Kerr modes with pair hopping on an infinite decorated chain of three sites per cell

The a are boson annihilation operators, with no limit on the numbers n = a†a. H is the sum of h over all shifts of the site numbers by multiples of 3. Enclose the ground-state energy per cell, e₀, for
  (a) h = −2a₁†a₁ − 2a₂†a₂ − 2a₃†a₃ + 8a₁†²a₁² + 7a₂†²a₂² + 9a₃†²a₃² − (6a₁² + 8a₂² + 8a₃² + a₃†²a₁² + a₄†²a₁² + 2a₃†²a₂² + a₆†²a₂² + h.c.)
  (b) h = 2a₁†a₁ − 8a₂†a₂ − 8a₃†a₃ + 7a₁†²a₁² + 9a₂†²a₂² + 8a₃†²a₃² − (3a₁² + 12a₂² + 4a₃² + 2a₃†²a₁² + a₄†²a₁² + 2a₃†²a₂² + 2a₆†²a₂² + h.c.)
  (c) h = −2a₁†a₁ − 2a₂†a₂ + 4a₃†a₃ + 7a₁†²a₁² + 8a₂†²a₂² + 7a₃†²a₃² − (4a₁² + 12a₂² + 12a₃² + 2a₃†²a₁² + a₄†²a₁² + 2a₃†²a₂² + a₆†²a₂² + h.c.)
  (d) h = 2a₁†a₁ + 2a₂†a₂ + 7a₁†²a₁² + 7a₂†²a₂² + 9a₃†²a₃² − (6a₁² + 8a₂² + 8a₃² + a₃†²a₁² + 2a₄†²a₁² + 2a₃†²a₂² + a₆†²a₂² + h.c.)

(a) With |A|² = A†A, put each term that changes the n's into a square:
  |a₁² − a₃²|² = a₁†²a₁² + a₃†²a₃² − (a₃†²a₁² + h.c.)
  |a₁² − a₄²|² = a₁†²a₁² + a₄†²a₄² − (a₄†²a₁² + h.c.)
  (1/10)|4a₂² − 5a₃²|² = (8/5)a₂†²a₂² + (5/2)a₃†²a₃² − (2a₃†²a₂² + h.c.)
  |a₂² − a₆²|² = a₂†²a₂² + a₆†²a₆² − (a₆†²a₂² + h.c.)
  |−3 + 2a₁²|² = 9 + 4a₁†²a₁² − (6a₁² + h.c.)
  4|−2 + a₂²|² = 16 + 4a₂†²a₂² − (8a₂² + h.c.)
  4|−2 + a₃²|² = 16 + 4a₃†²a₃² − (8a₃² + h.c.)
Since a†²a² = n(n − 1), what is left, up to shifts, is −41 and a function of each whole number n:
  n₁(n₁ − 1) − 2n₁ ≥ −2, at n₁ = 1
  (2/5)n₂(n₂ − 1) − 2n₂ ≥ −18/5, at n₂ = 3
  (1/2)n₃(n₃ − 1) − 2n₃ ≥ −3, at n₃ = 2
The squares are nonnegative, so adding all this gives e₀ ≥ −248/5 = −49.6.

For an upper bound, take coherent states with α = (1.2, 1.4, 1.4) in every cell, which replace each a and a† by its α. Then ⟨h⟩ = −2·1.44 − 2·1.96 − 2·1.96 + 8·2.0736 + 7·3.8416 + 9·3.8416 − 12·1.44 − 16·1.96 − 16·1.96 − 2·2.8224 − 2·2.0736 − 4·3.8416 − 2·3.8416 = −45.5072.

Hence −49.6 ≤ e₀ ≤ −45.5072, a gap of 9.0% of the trial energy's depth below the vacuum (at 0).

(b) Take
  (1/3)|3a₁² − 2a₃²|² = 3a₁†²a₁² + (4/3)a₃†²a₃² − (2a₃†²a₁² + h.c.)
  |a₁² − a₄²|² = a₁†²a₁² + a₄†²a₄² − (a₄†²a₁² + h.c.)
  2|a₂² − a₃²|² = 2a₂†²a₂² + 2a₃†²a₃² − (2a₃†²a₂² + h.c.)
  2|a₂² − a₆²|² = 2a₂†²a₂² + 2a₆†²a₆² − (2a₆†²a₂² + h.c.)
  (1/2)|−3 + 2a₁²|² = 9/2 + 2a₁†²a₁² − (3a₁² + h.c.)
  4|−3 + a₂²|² = 36 + 4a₂†²a₂² − (12a₂² + h.c.)
  (4/3)|−3 + a₃²|² = 12 + (4/3)a₃†²a₃² − (4a₃² + h.c.)
What is left, up to shifts, is −105/2 and
  2n₁ ≥ 0, at n₁ = 0
  n₂(n₂ − 1) − 8n₂ ≥ −20, at n₂ = 4
  (4/3)n₃(n₃ − 1) − 8n₃ ≥ −16, at n₃ = 3
So e₀ ≥ −177/2 = −88.5.

For an upper bound, take coherent states with α = (1.2, 1.8, 1.8) in every cell. Then ⟨h⟩ = 2·1.44 − 8·3.24 − 8·3.24 + 7·2.0736 + 9·10.4976 + 8·10.4976 − 6·1.44 − 24·3.24 − 8·3.24 − 4·4.6656 − 2·2.0736 − 4·10.4976 − 4·10.4976 = −75.096.

Hence −88.5 ≤ e₀ ≤ −75.096, a gap of 18% of the trial energy's depth below the vacuum (at 0).

(c) Take
  (1/10)|5a₁² − 4a₃²|² = (5/2)a₁†²a₁² + (8/5)a₃†²a₃² − (2a₃†²a₁² + h.c.)
  |a₁² − a₄²|² = a₁†²a₁² + a₄†²a₄² − (a₄†²a₁² + h.c.)
  (1/10)|5a₂² − 4a₃²|² = (5/2)a₂†²a₂² + (8/5)a₃†²a₃² − (2a₃†²a₂² + h.c.)
  |a₂² − a₆²|² = a₂†²a₂² + a₆†²a₆² − (a₆†²a₂² + h.c.)
  2|−2 + a₁²|² = 8 + 2a₁†²a₁² − (4a₁² + h.c.)
  4|−3 + a₂²|² = 36 + 4a₂†²a₂² − (12a₂² + h.c.)
  (2/3)|−9 + 2a₃²|² = 54 + (8/3)a₃†²a₃² − (12a₃² + h.c.)
What is left, up to shifts, is −98 and
  (1/2)n₁(n₁ − 1) − 2n₁ ≥ −3, at n₁ = 2
  (1/2)n₂(n₂ − 1) − 2n₂ ≥ −3, at n₂ = 2
  (2/15)n₃(n₃ − 1) + 4n₃ ≥ 0, at n₃ = 0
So e₀ ≥ −104.

For an upper bound, take coherent states with α = (1.6, 1.6, 1.8) in every cell. Then ⟨h⟩ = −2·2.56 − 2·2.56 + 4·3.24 + 7·6.5536 + 8·6.5536 + 7·10.4976 − 8·2.56 − 24·2.56 − 24·3.24 − 4·8.2944 − 2·6.5536 − 4·8.2944 − 2·8.2944 = −81.224.

Hence −104 ≤ e₀ ≤ −81.224, a gap of 28% of the trial energy's depth below the vacuum (at 0).

(d) Take
  (1/12)|3a₁² − 4a₃²|² = (3/4)a₁†²a₁² + (4/3)a₃†²a₃² − (a₃†²a₁² + h.c.)
  2|a₁² − a₄²|² = 2a₁†²a₁² + 2a₄†²a₄² − (2a₄†²a₁² + h.c.)
  2|a₂² − a₃²|² = 2a₂†²a₂² + 2a₃†²a₃² − (2a₃†²a₂² + h.c.)
  |a₂² − a₆²|² = a₂†²a₂² + a₆†²a₆² − (a₆†²a₂² + h.c.)
  (1/4)|−8 + 3a₁²|² = 16 + (9/4)a₁†²a₁² − (6a₁² + h.c.)
  4|−2 + a₂²|² = 16 + 4a₂†²a₂² − (8a₂² + h.c.)
  (2/7)|−7 + 4a₃²|² = 14 + (32/7)a₃†²a₃² − (8a₃² + h.c.)
What is left, up to shifts, is −46 and
  2n₁ ≥ 0, at n₁ = 0
  2n₂ ≥ 0, at n₂ = 0
  (2/21)n₃(n₃ − 1) ≥ 0, at n₃ = 0
So e₀ ≥ −46.

For an upper bound, take coherent states with α = (1.4, 1.4, 1.4) in every cell. Then ⟨h⟩ = 2·1.96 + 2·1.96 + 7·3.8416 + 7·3.8416 + 9·3.8416 − 12·1.96 − 16·1.96 − 16·1.96 − 2·3.8416 − 4·3.8416 − 4·3.8416 − 2·3.8416 = −36.1424.

Hence −46 ≤ e₀ ≤ −36.1424, a gap of 27% of the trial energy's depth below the vacuum (at 0).